A one-dimensional mixture of three Bose gases with contact repulsion

Spinless particles fill an infinite line, with ħ = 1, total density 1 and pair potentials λc δ(x − x′). We bound the ground-state energy per particle, E, at λ = 0.05, 0.2, 1 and 5.

Species | Density | Mass | c with A | c with B | c with C
A (boson) | 0.6 | 1 | 2 | 4 | 1
B (boson) | 0.2 | 1 | 4 | 6 | 6
C (boson) | 0.2 | 1 | 1 | 6 | 6

Bounds on E and e(γ) are rounded outwards (lower ones down, upper ones up). Gaps come from the printed numbers.

A Lieb–Liniger gas of density n, inverse mass μ and coupling g has the energy density μn³e(γ)/2, with γ = g/(μn). Here e rises from γ at weak coupling to π²/3, and is enclosed from its integral equation, at the unrounded γ. The lowest state of any symmetry is bosonic, so this is a lower bound for any set of species that share μ and g. Split H into such pieces, where the μ's of those that hold a species add to at most its 1/mass, and the g's of those that hold a pair to at most its λc. The pieces' energies add to a lower bound.

λ | Piece | n | μ | g | γ | e(γ) ≥ | Energy
0.05 | ABC | 1 | 0.31 | 0.05 | 0.161 | 0.13548 | 0.02100
0.05 | AB | 0.8 | 0.26 | 0.05 | 0.240 | 0.19409 | 0.01292
0.05 | BC | 0.4 | 0.427 | 0.2 | 1.17 | 0.72010 | 0.00984
0.05 | C | 0.2 | 0.263 | 0.05 | 0.951 | 0.61470 | 0.00065
So E ≥ 0.0444. Unused coupling: AB 0.1, BC 0.05.
0.2 | ABC | 1 | 0.36 | 0.2 | 0.556 | 0.3995 | 0.07191
0.2 | AB | 0.8 | 0.28 | 0.192 | 0.857 | 0.5671 | 0.04065
0.2 | BC | 0.4 | 0.356 | 0.808 | 5.67 | 1.872 | 0.02133
0.2 | A | 0.6 | 0.36 | 0.008 | 0.0370 | 0.03410 | 0.00133
0.2 | C | 0.2 | 0.284 | 0.192 | 3.38 | 1.447 | 0.00164
So E ≥ 0.1368. Unused coupling: AB 0.408, BC 0.192.
1 | ABC | 1 | 0.57 | 1 | 1.75 | 0.9616 | 0.2741
1 | AB | 0.8 | 0.43 | 1 | 2.91 | 1.327 | 0.1461
1 | C | 0.2 | 0.43 | 5 | 58.1 | 3.074 | 0.0053
So E ≥ 0.425. Unused coupling: AB 2, BB 4, BC 5.
5 | ABC | 1 | 0.72 | 5 | 6.94 | 2.036 | 0.7330
5 | AB | 0.8 | 0.28 | 5 | 22.3 | 2.775 | 0.1989
5 | C | 0.2 | 0.28 | 25 | 446 | 3.260 | 0.0037
So E ≥ 0.935. Unused coupling: AB 10, BB 20, BC 25.

From above, a group of species shares one Lieb–Liniger wavefunction, with μ averaged over its particles and g over its pairs. Groups that overlap are independent, and add the mean field λc n n′ for each two of their species. Separate domains divide the line; n is then the density inside one, and its energy is weighted by its share.

λ | Group | Domain (share) | n | μ | g | γ | e(γ) ≤ | Energy
0.05 | A | 1 (0.7) | 6/7 | 1 | 0.1 | 0.117 | 0.1007 | 0.02220
0.05 | C | 1 (0.7) | 2/7 | 1 | 0.3 | 1.05 | 0.6635 | 0.00542
0.05 | B | 2 (0.3) | 2/3 | 1 | 0.3 | 0.450 | 0.3349 | 0.01488
Mean field adds 0.00857, so E ≤ 0.0511.
0.2 | A | 1 (0.71) | 60/71 | 1 | 0.4 | 0.473 | 0.3496 | 0.07490
0.2 | C | 1 (0.71) | 20/71 | 1 | 1.2 | 4.26 | 1.637 | 0.01299
0.2 | B | 2 (0.29) | 20/29 | 1 | 1.2 | 1.74 | 0.9564 | 0.04549
Mean field adds 0.03380, so E ≤ 0.1672.
1 | A | 1 (0.73) | 60/73 | 1 | 2 | 2.43 | 1.1916 | 0.2415
1 | C | 1 (0.73) | 20/73 | 1 | 6 | 21.9 | 2.7666 | 0.0208
1 | B | 2 (0.27) | 20/27 | 1 | 6 | 8.10 | 2.1560 | 0.1183
Mean field adds 0.1644, so E ≤ 0.545.
5 | AC | 1 (0.78) | 40/39 | 1 | 9.375 | 9.14 | 2.2463 | 0.9452
5 | B | 2 (0.22) | 10/11 | 1 | 30 | 33.0 | 2.9261 | 0.2418
So E ≤ 1.187.

Method | λ = 0.05 | λ = 0.2 | λ = 1 | λ = 5
E ≥, pieces of one species (0.02 s per λ) | 0.0219 | 0.0654 | 0.178 | 0.309
E ≥, pieces of up to two species (0.06 s) | 0.0396 | 0.1219 | 0.355 | 0.681
E ≥, pieces of up to three species (0.07 s) | 0.0444 | 0.1368 | 0.425 | 0.935
E ≤, all independent | 0.0640 | 0.2335 | 1.019 | 4.510
E ≤, one group | 0.0611 | 0.2059 | 0.661 | 1.275
E ≤, all apart | 0.0683 | 0.2221 | 0.668 | 1.262
E ≤, best grouping | 0.0511 | 0.1672 | 0.545 | 1.187
best gap/upper bound | 13% | 18% | 22% | 21%